The equation of state of the site-dependent Hubbard model on the two-leg ladder

Spin-½ electrons move on an infinite one-dimensional lattice with sites A, B, C and D in each cell. Each cell's bonds, with the far end's cell offset in brackets, are of two types:
  α (legs): A–C, B–D, C–A(1), D–B(1), with t = 1
  β (rungs): A–B, C–D, with t = 2
Each site has three bonds.

  H = −Σ_bonds t T_ij + Σ_sites U d_i,

with T_ij = Σ_σ (c†_iσ c_jσ + h.c.), n_i = n_i↑ + n_i↓ and d_i = n_i↑ n_i↓. Here U = −2 on A and D; U = 4 on B and C. Let e(n) be the ground-state energy per site at n electrons per site. What do bounds on it prove about the chemical potential, the charge gap at n = 5/4 and phase separation?

Bounds are rounded outwards (lower ones down, upper ones up), and the lines' intercepts down; a tiny safety margin can shift even round values. Percentages come from the printed numbers.

Lower bounds come from Anderson's argument. In a symmetry-averaged state equivalent terms have equal means, so one cell of H − μ Σ n_i has the same mean as any cluster operator h with the same total coefficient for each type of term. That mean is at least the lowest level of h over all particle numbers. The equivalent sites are A ~ D and B ~ C. The coefficients are optimized on the sites A0 B0 C0 D0, and then on A0 B0 C0 D0 A1 B1 C1 D1, there with T_ij and S_i·S_j allowed on further pairs (S_i the spin at i), in 7 s a point. Sites are named by position, so B1 is site B of cell 1. Upper bounds are from matrix-product states of bond dimension up to 56. The gap between the two is given relative to the energy that the upper bound gains over uncorrelated sites, filled at random so as to minimize just the on-site terms.

At n = 5/4, with sites numbered from 1 as listed, the coefficients on four sites, at μ = 0.594, round to
  h = −4(T_13 + T_24)/2 − 4(T_12 + T_34)/2 − 4(d_1 + d_4)/2 + 8(d_2 + d_3)/2 − 1.188(n_1 + n_4)/2 − 1.188(n_2 + n_3)/2.
With 0, 1, 2, … electrons the lowest levels are about 0.00, −4.59, −9.19, −10.37, −12.548, −12.549, −10.86, −6.16, −0.75. The proved minimum gives e ≥ [−12.5493 + 0.594 × 5]/4 ≥ −2.395.

The table's other lower bounds, including all those on 8 sites, come from separate certificates that are not shown. Unless stated otherwise, what follows uses the better lower bound in each row. Each certificate holds at every density, as a line of slope μ below e(n).
n | lower bound, 4 sites | lower bound, 8 sites | upper bound | uncorrelated sites | gap | the better bound's line
1/8 | −0.501 | −0.501 | −0.493 | −0.125 | 2.2% | −0.001 − 4n
1/4 | −1.001 | −1.001 | −0.950 | −0.250 | 7.3% | −0.001 − 4n
1/2 | −2.001 | −1.715 | −1.646 | −0.500 | 6.0% | −0.74 − 1.95n
3/4 | −2.272 | −2.066 | −2.038 | −0.750 | 2.2% | −1.155 − 1.215n
1 | −2.544 | −2.368 | −2.348 | −1.000 | 1.5% | −1.813 − 0.555n
5/4 | −2.395 | −2.159 | −2.120 | −1.000 | 3.5% | −4.409 + 1.8n
3/2 | −1.825 | −1.588 | −1.552 | −1.000 | 6.5% | −6.363 + 3.183n
13/8 | −1.163 | −1.066 | −1.032 | −0.500 | 6.4% | −8.476 + 4.56n
7/4 | −0.501 | −0.463 | −0.423 | 0 | 9.5% | −10.316 + 5.63n
Exactly, e(0) = 0 and e(2) = 1.

Since e is convex, its slopes on either side of n lie between those of any chords to a lower and a higher density. The best chords give:
  n = 1/8: μ ≥ (−0.501 − 0)/0.125 ≥ −4.01 and μ ≤ (−0.950 + 0.501)/0.125 ≤ −3.59
  n = 1/4: μ ≥ (−1.001 − 0)/0.25 ≥ −4.01 and μ ≤ (−1.646 + 1.001)/0.25 ≤ −2.58
  n = 1/2: μ ≥ (−1.715 + 0.950)/0.25 ≥ −3.06 and μ ≤ (−2.038 + 1.715)/0.25 ≤ −1.29
  n = 3/4: μ ≥ (−2.066 + 1.646)/0.25 ≥ −1.68 and μ ≤ (−2.348 + 2.066)/0.25 ≤ −1.12
  n = 1: μ ≥ (−2.368 + 2.038)/0.25 ≥ −1.32 and μ ≤ (−2.120 + 2.368)/0.25 ≤ 1.00
  n = 5/4: μ ≥ (−2.159 + 2.348)/0.25 ≥ 0.75 and μ ≤ (−1.552 + 2.159)/0.25 ≤ 2.43
  n = 3/2: μ ≥ (−1.588 + 2.120)/0.25 ≥ 2.12 and μ ≤ (−1.032 + 1.588)/0.125 ≤ 4.45
  n = 13/8: μ ≥ (−1.066 + 1.552)/0.125 ≥ 3.88 and μ ≤ (−0.423 + 1.066)/0.125 ≤ 5.15
  n = 7/4: μ ≥ (−0.463 + 1.032)/0.125 ≥ 4.55 and μ ≤ (1 + 0.463)/0.25 ≤ 5.86
The charge gap at n = 5/4, the jump of the slope, is at most 2.43 − 0.75 = 1.68. Chords cannot show that it is positive.

If two densities coexist, e is linear between them. That rules out these pairs, and any that enclose them:
  1/8 and 1/2: mixed with weights 2/3 and 1/3, they have energy at least −0.906, but e(1/4) ≤ −0.950;
  1/4 and 3/4: mixed with weights 1/2 and 1/2, they have energy at least −1.534, but e(1/2) ≤ −1.646;
  3/4 and 5/4: mixed with weights 1/2 and 1/2, they have energy at least −2.113, but e(1) ≤ −2.348;
  1 and 3/2: mixed with weights 1/2 and 1/2, they have energy at least −1.978, but e(5/4) ≤ −2.120;
  5/4 and 13/8: mixed with weights 1/3 and 2/3, they have energy at least −1.431, but e(3/2) ≤ −1.552;
  3/2 and 7/4: mixed with weights 1/2 and 1/2, they have energy at least −1.026, but e(13/8) ≤ −1.032;
  13/8 and 2: mixed with weights 2/3 and 1/3, they have energy at least −0.378, but e(7/4) ≤ −0.423.

At a given μ the density minimizes e − μn. A line a + sn and a trial value Φ of e − μn then require a + (s − μ)n ≤ Φ.
  At μ = −2 the state with n = 1/2 reaches −0.646, so n ≥ (−0.646 + 0.001)/(−4 + 2) ≥ 0.32 and n ≤ (−0.646 + 1.155)/(−1.215 + 2) ≤ 0.65.
  At μ = 0 the state with n = 1 reaches −2.348, so n ≥ (−2.348 + 1.155)/(−1.215) ≥ 0.98 and n ≤ (−2.348 + 4.409)/1.8 ≤ 1.15.
  At μ = 2 the state with n = 5/4 reaches −4.620, so n ≥ (−4.620 + 1.813)/(−0.555 − 2) ≥ 1.09 and n ≤ (−4.620 + 6.363)/(3.183 − 2) ≤ 1.48.
  At μ = 3.5 the state with n = 3/2 reaches −6.802, so n ≥ (−6.802 + 4.409)/(1.8 − 3.5) ≥ 1.40 and n ≤ (−6.802 + 8.476)/(4.56 − 3.5) ≤ 1.58.